44 particles with the Gaussian core exp(−2r²) in a periodic 2D cell

44 identical classical particles lie in a periodic cell of area 44, which is a 60° rhombus. They and their images interact by v(r) = exp(−2r²). Enclose e₀, the least value of the energy per particle e.

Bounds, including those on the frustration, are rounded outwards (lower ones down, upper ones up). Gaps come from the printed bounds.

The edges are 7.128, 7.128, and the wave exp(2πik·x) with indices (n₁ n₂) has k² = q/38.105, where q = n₁² + n₂² − n₁n₂. Take Ewald's split v = s + w with w = v and s = 0, as this Gaussian is wide, and let a hat denote the Fourier transform. Then e = b + ½ Σ s(r) + ½ Σ m ŵ(k). The first sum is over a particle's partners and images, averaged over particles, and the second over k ≠ 0, with m = |Σ exp(2πik·x)|²/1936. The constant is b = [ŵ(0) − w(0)]/2 = 0.2853982. Both sums are nonnegative, so e₀ ≥ 0.2853.

A Bravais lattice fits if its reciprocal basis has integer indices with determinant ±44. The best found are:
basis | q | first three r (partners) | ½ Σ m ŵ | e, at most
(7 5) (1 7) | 39, 43 | 1.012 (2), 1.062 (2), 1.168 (2) | 0.017923 | 0.303322
(7 3) (4 8) | 37, 48 | 0.985 (2), 1.122 (2), 1.134 (2) | 0.01893 | 0.30433
(1 6) (8 4) | 31, 48 | 0.902 (2), 1.122 (2), 1.326 (2) | 0.0318 | 0.3172
(6 4) (1 8) | 28, 57 | 0.857 (2), 1.223 (2), 1.265 (2) | 0.0434 | 0.3288
The best of 304 numerical descents is lower by 9.1×10⁻⁵. A particle's nearest partners average 0.14 at 0.92, 0.27 at 0.97–0.98, 0.55 at 1.02–1.03, 4.77 at 1.05–1.15, 0.14 at 1.23 and 0.14 at 1.24, and its verified energy gives e₀ ≤ 0.303231.

Following Delsarte and Yudin, move a function g(x) = Σ g_k cos(2πk·x)/44 from the first sum to the second. Both stay nonnegative if g lies below s summed over images and g_k ≥ −ŵ(k), and the bound rises by [g₀ − g(0)]/2. Linear programs find g, and Taylor bounds on boxes prove the inequality. Gaps are relative to the 0.0178 between b and the upper bound. Unused waves have g_k = 0, so their ½ Σ m ŵ is dropped, which is listed for the best trial on the same scale. The relaxed (dual) optimum can give an unused wave an impossible m ≤ −0.002, and the first with k² < 5.5 is named.
q up to | waves | lower bound | gap | dropped | violated | seconds
12 | 42 | no gain | – | 98% | m(10 5) = −0.013 | 0.04
25 | 90 | no gain | – | 96% | m(10 5) = −0.0076 | 0.05
39 | 150 | no gain | – | 83% | m(9 5) = −0.039 | 0.07
84 | 312 | 0.30119 | 11% | under 0.1% | m(10 9) = −0.046 | 0.2
127 | 462 | 0.30143 | 10% | under 0.1% | m(12 11) = −0.012 | 0.7
192 | 690 | 0.301450 | 10% | under 0.1% | m(16 9) = −0.028 | 1.0
So 0.301450 ≤ e₀ ≤ 0.303231.

Some waves of the best certificate, with m averaged over those related by symmetry (uncertified; 0 means zero within the solvers' tolerance):
indices | number | q | k | ŵ | ŵ + g_k | m, relaxed | m, trial
(1 1) | 6 | 1 | 0.162 | 1.38 | 1.26 | 0 | 7×10⁻⁶
(2 1) | 6 | 3 | 0.281 | 1.07 | 0.955 | 0 | 3×10⁻⁶
(2 2) | 6 | 4 | 0.324 | 0.936 | 0.832 | 0 | 2×10⁻⁵
(5 4) | 12 | 21 | 0.742 | 0.104 | 0.0663 | 0 | 0.0003
(5 5) | 6 | 25 | 0.810 | 0.0617 | 0.0333 | 0 | 0.0001
(6 3) | 6 | 27 | 0.842 | 0.0476 | 0.0226 | 0 | 1×10⁻⁵
(6 4) | 12 | 28 | 0.857 | 0.0418 | 0.0186 | 0 | 0.0001
(6 5) | 12 | 31 | 0.902 | 0.0284 | 0.0101 | 0 | 0.0013
(6 6) | 6 | 36 | 0.972 | 0.0148 | 0.00263 | 0 | 5×10⁻⁵
(7 4) | 12 | 37 | 0.985 | 0.0130 | 0.0017 | 0 | 0.016
(7 5) | 12 | 39 | 1.012 | 0.0101 | 0.00074 | 0 | 0.012
(7 6) | 12 | 43 | 1.062 | 0.00599 | 0 | 0.40 | 0.39
(8 4) | 6 | 48 | 1.122 | 0.00314 | 0 | 0.063 | 0.0095
(7 7) | 6 | 49 | 1.134 | 0.00276 | 0 | 0.14 | 0.014
(8 5) | 12 | 49 | 1.134 | 0.00276 | 0 | 0.0058 | 0.0081
(8 6) | 12 | 52 | 1.168 | 0.00187 | 0.00023 | 0 | 0.017
(8 7) | 12 | 57 | 1.223 | 0.000978 | 0.00055 | 0 | 0.016
(9 5) | 12 | 61 | 1.265 | 0.000582 | 0.0012 | 0 | 0.0038
(9 6) | 12 | 63 | 1.286 | 0.000450 | 0.0013 | 0 | 0.0066
(8 8) | 6 | 64 | 1.296 | 0.000395 | 0.00092 | 0 | 0.011
Over all waves, and from unrounded values, the trial's ½ Σ (ŵ + g_k) m is 72% of the gap, with 9% from (7 4), and its pairs' s − g is the rest.

The infinite triangular crystal has e = 0.301194. This cell provably frustrates it, by between 0.00025 and 0.0021 per particle.